Temple and Schur bounds for Fe₃Mn as an open chain of 4

Sites 1, 3, 4 are Fe³⁺ (s = 5/2); site 2 is Mn³⁺ (s = 2). H = Σ J Sᵢ·Sⱼ over 3 bonds (model values, cm⁻¹):
J = 25 on 1–2
J = 20 on 2–3
J = 10 on 3–4
Bound E(S), the lowest energy of total spin S, and find the ground state's spin.

Bounds are rounded outwards (lower ones down, upper ones up), and the squared elements w and the terms of Schur's sum are rounded up. Errors and differences come from the printed numbers.

With S(…) summing spins, H is H₀ = 20 S(1,3)·S₂ plus V = 5 S₁·S₂ + 10 S₃·S₄. If S(1,3) and S(1,2,3) have spins a and b, H₀ has Kambe's levels ε = −10 a(a+1) + 10 b(b+1) − 60. Piece by piece,
  5 S₁·S₂ ≥ −5×2×(5/2 + 1) = −35
  10 S₃·S₄ ≥ −10×(5/2)×(5/2 + 1) = −87.5
So V ≥ −35 − 87.5 = −122.5.

By Weyl, a sector's nth level is at least its nth ε − 122.5; ρ is this bound for n = 2. Its first Kambe state has ⟨H⟩ = η ≥ E, where each bond of V adds J × projection factors × the dot product of the groups it joins. V's squared elements w to other states follow from 6j symbols, and only nonzero ones are listed. Temple gives E ≥ η − Σw/(ρ − η) if η < ρ. The Schur complement gives E ≥ L if L < ρ and Σ w/(ε − 122.5 − L) ≤ η − L.

S = 1/2, 10 multiplets: (a, b) = (5, 3) at ε = −240, (4, 2) at −200, (4, 3) at −140, (3, 2) at −120, …
  η = −240 + 5×(1/2)×(−12) + 10×(3/4)×(−10) = −345, and ρ = −322.5.
  To (4, 2) at −200: w = 10²×275/432 < 63.66
  To (4, 3) at −140: w = (6×5 + 5×10)²×11/216 < 326
  Temple: E ≥ −345 − 389.66/22.5 ≥ −362.32.
  Schur: L = −350.93 works, as 63.66/28.43 + 326/88.43 ≤ 2.24 + 3.687 = 5.927 ≤ 5.93.

S = 3/2, 17 multiplets: (a, b) = (5, 3) at ε = −240, (4, 2) at −200, (3, 1) at −160, (5, 4) at −160, …
  η = −240 + 5×(1/2)×(−12) + 10×(3/4)×(−17/2) = −333.75, and ρ = −322.5.
  To (4, 2) at −200: w = 10²×440/189 < 232.81
  To (5, 4) at −160: w = 10²×45/64 < 70.313
  To (4, 3) at −140: w = (24×5 + 17×10)²×11/3456 < 267.68
  To (4, 4) at −60: w = 10²×5/896 < 0.55804
  Temple: E ≥ −333.75 − 571.36104/11.25 ≥ −384.54, worse than Weyl's −362.5.
  Schur: L = −347.36 works, as 232.81/24.86 + 70.313/64.86 + 267.68/84.86 + 0.55804/164.86 ≤ 9.3649 + 1.0841 + 3.1544 + 0.0034 = 13.6068 ≤ 13.61.

S = 5/2, 21 multiplets: (a, b) = (5, 3) at ε = −240, (4, 2) at −200, (3, 1) at −160, (5, 4) at −160, …
  η = −240 + 5×(1/2)×(−12) + 10×(3/4)×(−6) = −315, and ρ = −322.5.
  To (4, 2) at −200: w = 10²×495/112 < 442
  To (5, 4) at −160: w = 10²×5/3 < 166.7
  To (4, 3) at −140: w = (2×5 + 10)²×11/24 < 183.4
  To (4, 4) at −60: w = 10²×5/378 < 1.323
  Temple fails, as η ≥ ρ.
  Schur: L = −342.36 works, as 442/19.86 + 166.7/59.86 + 183.4/79.86 + 1.323/159.86 ≤ 22.256 + 2.785 + 2.297 + 0.009 = 27.347 ≤ 27.36.

S = 7/2, 22 multiplets: (a, b) = (5, 3) at ε = −240, (4, 2) at −200, (3, 1) at −160, (5, 4) at −160, …
  η = −240 + 5×(1/2)×(−12) + 10×(3/4)×(−5/2) = −288.75, and ρ = −322.5.
  To (4, 2) at −200: w = 10²×1100/189 < 582.1
  To (5, 4) at −160: w = 10²×165/64 < 257.9
  To (4, 3) at −140: w = (24×5 + 5×10)²×11/3456 < 91.99
  To (4, 4) at −60: w = 10²×55/2688 < 2.047
  Temple fails, as η ≥ ρ.
  Schur: L = −336.47 works, as 582.1/13.97 + 257.9/53.97 + 91.99/73.97 + 2.047/153.97 ≤ 41.668 + 4.779 + 1.244 + 0.014 = 47.705 ≤ 47.72.

Diagonalization certifies −348.3738 ≤ E(1/2) ≤ −348.3737. Errors from that upper end, relative to η − E ≈ −345 + 348.3737 = 3.3737, with Schur and Ritz keeping the lowest Kambe states exactly:
  Weyl: ≥ −362.5 (419%)
  Temple: ≥ −362.32 (413%)
  1 state: ≥ −350.93 (76%), ≤ −345 (100%)
  2 states: ≥ −349.53 (34%), ≤ −346.01 (70%)
  3 states: ≥ −348.50 (3.7%), ≤ −348.18 (5.7%)
  6 states: ≥ −348.3744 (0.021%), ≤ −348.3721 (0.047%)
Second-order perturbation theory, −345 − 63.66/40 − 326/100 ≈ −349.85, is too low by 44% of η − E.

For other spins Weyl gives E(9/2) ≥ −362.5 from (5, 3), E(11/2) ≥ −362.5 from (5, 3), E(13/2) ≥ −282.5 from (5, 4), and no less for the rest. Schur improves that to E(9/2) ≥ −329.84 and E(11/2) ≥ −285.8. So S = 1/2 is lowest, by between −347.36 + 348.3737 = 1.0137 and −333.75 + 348.3738 = 14.6238 cm⁻¹.